A Landau-level droplet of six bosons at L = 34 with V₀, V₂ and V₄ repulsion: bounds from smaller clusters

Six bosons in the plane are restricted to one Landau level, with orbitals of angular momentum 0, 1, 2, … and total angular momentum L = 34, which leaves 1,945 states. A pair of relative angular momentum m (even) has the energy V_m = 1 at m = 0, 0.5 at m = 2, 0.25 at m = 4 and 0 beyond. Bound the least interaction energy E.

Bounds are rounded outwards (lower ones down, upper ones up), the certificate's constant down, and the first term of each S(x) up. Gaps come from the printed numbers.

The energy is Σ V_m n_m, where n_m ≥ 0 is the mean number of pairs with that m, so conditions on the n_m bound it from below. The m of the 15 pairs sum to 6/2 times the part of L that isn't in the centre of mass, so Σ m n_m ≤ 6·34/2 = 102, a mean m ≤ 34/5. That allows n₆ = 15, so it gives only E ≥ 0.

The guiding-centre structure factor at wave number √x is a mean square. Averaged over directions, that says S(x) = 3 exp(x/2) + Σ n_m L_m(x) ≥ 0, with Laguerre's L_m. With the first term rounded up, that optimum has S(0.6) ≈ 4.05 + 15·(−0.543) ≈ −4.1. Imposing it at 19 points up to x = 5 gives 1.59, at n₀ ≈ 1.60, n₆ ≈ 11.61 and n₁₈ ≈ 1.80 (rounded afterwards). The rounded certificate is V_m ≥ 0.4641 − 0.03234 m + 0.5358 L_m(0.5) for m = 0, 2, …, 34, so E ≥ 15·0.4641 − 0.03234·102 − 0.5358·3.86 ≥ 1.59.

Clusters give another bound. Let e_k(M) be the least energy of k particles with angular momentum M. Any k of the six have the same energy per pair as the whole, and a mean internal M ≤ 34(k − 1)/5, so the lower convex hull of e_k over all M ≤ 34 bounds that energy. Only M near the mean are listed, but the hull also takes in the others, bounded by diagonalization or by the hull for k − 1.
k = 3, mean M ≤ 68/5: for M = 9 to 18, e₃ ≥ 0.5856, 0.5856, 0.5833, 0.2267, 0.2267, 0.2267, 0.0532, 0.0532, 0.0532, 0. The hull rests on M = 12 and 15, so E ≥ (15/3)·[(7/15)·0.2267 + (8/15)·0.0532] ≥ 0.67.
k = 4, mean M ≤ 102/5: for M = 16 to 25, e₄ ≥ 1.0911, 1.0911, 0.9792, 0.9094, 0.6552, 0.6552, 0.5991, 0.5991, 0.3417, 0.3417. The hull rests on M = 20 and 24, so E ≥ (15/6)·[(9/10)·0.6552 + (1/10)·0.3417] ≥ 1.55.
k = 5, mean M ≤ 136/5: for M = 23 to 32, e₅ ≥ 1.9758, 1.8462, 1.694, 1.6693, 1.6146, 1.4301, 1.3408, 1.24, 1.24, 1.1226. The hull rests on M = 25 and 30, so E ≥ (15/10)·[(14/25)·1.694 + (11/25)·1.24] ≥ 2.24.

From above, the best single configuration, in the orbitals 1² 8⁴ (exponents are occupations), has n₀, n₂, …, n₁₄ ≈ 1.96, 4.25, 0.95, 3.09, 1.98, 0.46, 0.51, 0.63 and, from all its unrounded n_m, E ≤ 4.33. Diagonalization gives 0.93, 2.21, 2.20, 3.54, 2.35, 1.32, 0.92, 0.62 and E ≤ 2.59.
bound | largest matrix | E ≥ | gap/2.59 | time
pairs | 1 | 0.00 | 100% | –
pairs and S(x) | 1 | 1.59 | 39% | 10 ms
k = 3 | 37 | 0.67 | 74% | 10 ms
k = 4 | 249 | 1.55 | 40% | 60 ms
k = 5 | 1014 | 2.24 | 14% | 1 s

For L = 31 to 36, the best of these methods, rerun at each L, put E in [2.57, 2.94], [2.45, 2.80], [2.35, 2.76], [2.24, 2.59], [2.13, 2.47], [2.02, 2.34].